Certified bond orders and charges of quinoxaline in the Hubbard model

The molecule is C₈H₆N₂, with the SMILES c1ccc2nccnc2c1. Its 10 heavy atoms, numbered in that order, have one π orbital each, and the 11 bonds are 1–2–…–10, 1–10 and 4–9. The Hamiltonian is H = −t Σ hᵢⱼ + Σ εᵢnᵢ + U Σ nᵢ↑nᵢ↓, where hᵢⱼ = Σσ (c†ᵢσ cⱼσ + h.c.) hops along a bond. Here t = 1 and U = 4, so energies are in units of t. The site energy εᵢ is −0.5 on nitrogens 5 and 8, and 0 elsewhere.

Consider the lowest state of this finite lattice model with 10 π electrons and total spin S = Sᶻ = 0, or the equal mixture if there are several. We bound its expectation values of 12 local operators X, such as h₅₆, n₅, n₆↑n₆↓ and S₁·S₁₀. A bond's order is ⟨hᵢⱼ⟩/2.

Bounds are rounded outwards (lower ones down, upper ones up, after a tiny safety margin that can shift even round values). Ratios and percentages come from the printed numbers.

The Hückel levels are −2.414, −1.686, −1.515, −1, −0.764, 0.414, 1, 1.186, 1.550 and 2.229, so 10 free electrons close a shell below a gap of 1.178. Atom by atom, the frontier orbitals are (0.29, −0.29, −0.51, −0.10, 0.33, 0.19, −0.19, −0.33, 0.10, 0.51) at −0.764 and (0.23, 0.23, −0.33, −0.10, 0.47, −0.33, −0.33, 0.47, −0.10, −0.33) at 0.414. A Lanczos vector of spin 0 over 63,504 determinants shows that the lowest singlet has ⟨H⟩ ≤ −7.4035, against −6.1371 for the best determinant found, a correlation energy of 1.2664. So that singlet's ⟨X⟩ lies between the least and greatest values over all moments that obey its ceiling on ⟨H⟩, make ⟨A†B⟩ a positive semidefinite matrix, and have ⟨A†Z⟩ = 0 for Z = Σnᵢ − 10 and the total Sᶻ and S⁺. They are also invariant under spin rotations and the symmetry (1↔2, 3↔10, 4↔9, 5↔8, 6↔7). A and B run over 1, cᵢσ, nᵢ, nᵢ↑nᵢ↓, cᵢ↑cᵢ↓ and the spins Sᵢ and the families below, together with adjoints, spin-rotated images and i ↔ j.

level | added | moments | ⟨H⟩ ≥ | room under the ceiling | room/correlation energy | seconds for all X
1 | nᵢ↓cᵢ↑ on the 10 atoms | 250 | −8.3085 | 0.9050 | 71% | 2.8
2 | Sᶻᵢcⱼ↑ + S⁻ᵢcⱼ↓ on the 11 bonds | 533 | −7.8285 | 0.4250 | 34% | 7.9
3 | Sᶻᵢcₖ↑ + S⁻ᵢcₖ↓ on the 14 pairs i, k two bonds apart; c†ᵢσ cⱼσ′ and cᵢσ cⱼσ′ on the 11 bonds | 1436 | −7.6818 | 0.2783 | 22% | 57
4 | stationarity conditions, ⟨[H, A†B]⟩ = 0, true of any eigenstate, for A and B of the form cᵢ↑ or nᵢ↓cᵢ↑ | 1490 | −7.6802 | 0.2767 | 22% | 66

Each end of each interval on ⟨X⟩ has its own verified certificate.

X | free electrons | level 1 | level 2 | level 3 | level 4 | symmetry-averaged trial state
h₁₂ | 1.203 | [−0.27, 1.88] | [0.14, 1.69] | [0.295, 1.570] | [0.402, 1.391] | 0.947
h₁,₁₀ | 1.449 | [0.13, 1.78] | [0.43, 1.64] | [0.578, 1.573] | [0.661, 1.428] | 1.151
h₃₄ | 1.111 | [0.05, 1.65] | [0.29, 1.48] | [0.405, 1.389] | [0.493, 1.266] | 0.883
h₄₅ | 1.098 | [0.05, 1.65] | [0.30, 1.48] | [0.409, 1.392] | [0.497, 1.270] | 0.889
h₅₆ | 1.436 | [0.14, 1.78] | [0.44, 1.64] | [0.581, 1.573] | [0.665, 1.430] | 1.152
h₅₆ − h₃₄ | 0.325 | [−1.04, 1.29] | [−0.65, 1.00] | [−0.475, 0.866] | [−0.324, 0.713] | 0.269
n₅ | 1.151 | [0.75, 1.36] | [0.84, 1.26] | [0.885, 1.216] | [0.976, 1.128] | 1.044
n₆ | 0.903 | [0.68, 1.28] | [0.77, 1.18] | [0.819, 1.134] | [0.884, 1.072] | 0.976
n₅↑n₅↓ | 0.331 | [0.00, 0.39] | [0.02, 0.30] | [0.036, 0.266] | [0.073, 0.209] | 0.134
n₆↑n₆↓ | 0.204 | [0.00, 0.32] | [0.01, 0.25] | [0.023, 0.214] | [0.050, 0.176] | 0.100
S₁·S₁₀ | −0.197 | [−0.72, 0.72] | [−0.64, 0.00] | [−0.593, −0.076] | [−0.558, −0.086] | −0.386
S₃·S₄ | −0.116 | [−0.71, 0.71] | [−0.56, 0.08] | [−0.482, 0.018] | [−0.450, 0.011] | −0.221

Level 4 proves that the interaction lowers ⟨n₆↑n₆↓⟩. No level proves that bond 5–6 has a higher order than 3–4, that the interaction lowers ⟨S₁·S₁₀⟩, that atom 5 has a negative π charge or that atom 6 has a positive π charge, as in the trial state. Subtracting level 4's intervals of h₅₆ and h₃₄ would give [−0.601, 0.937], 1.48 times as wide as bounding the difference itself. Stationarity narrows the intervals by 8% for S₃·S₄ up to 54% for n₅.

A worse trial state raises the ceiling. At level 3 the interval for h₃₄ then grows like this:

ceiling raised by | room | interval | width/√room
0 | 0.2783 | [0.405, 1.389] | 1.9
0.3 | 0.5783 | [0.179, 1.564] | 1.8
0.8 | 1.0783 | [−0.085, 1.739] | 1.8
4 | 4.2783 | [−1.064, 2.001] | 1.5

From the first row to the third, the width goes as the room to the power 0.46, near the ½ expected if the least energy at fixed ⟨X⟩ is quadratic in ⟨X⟩.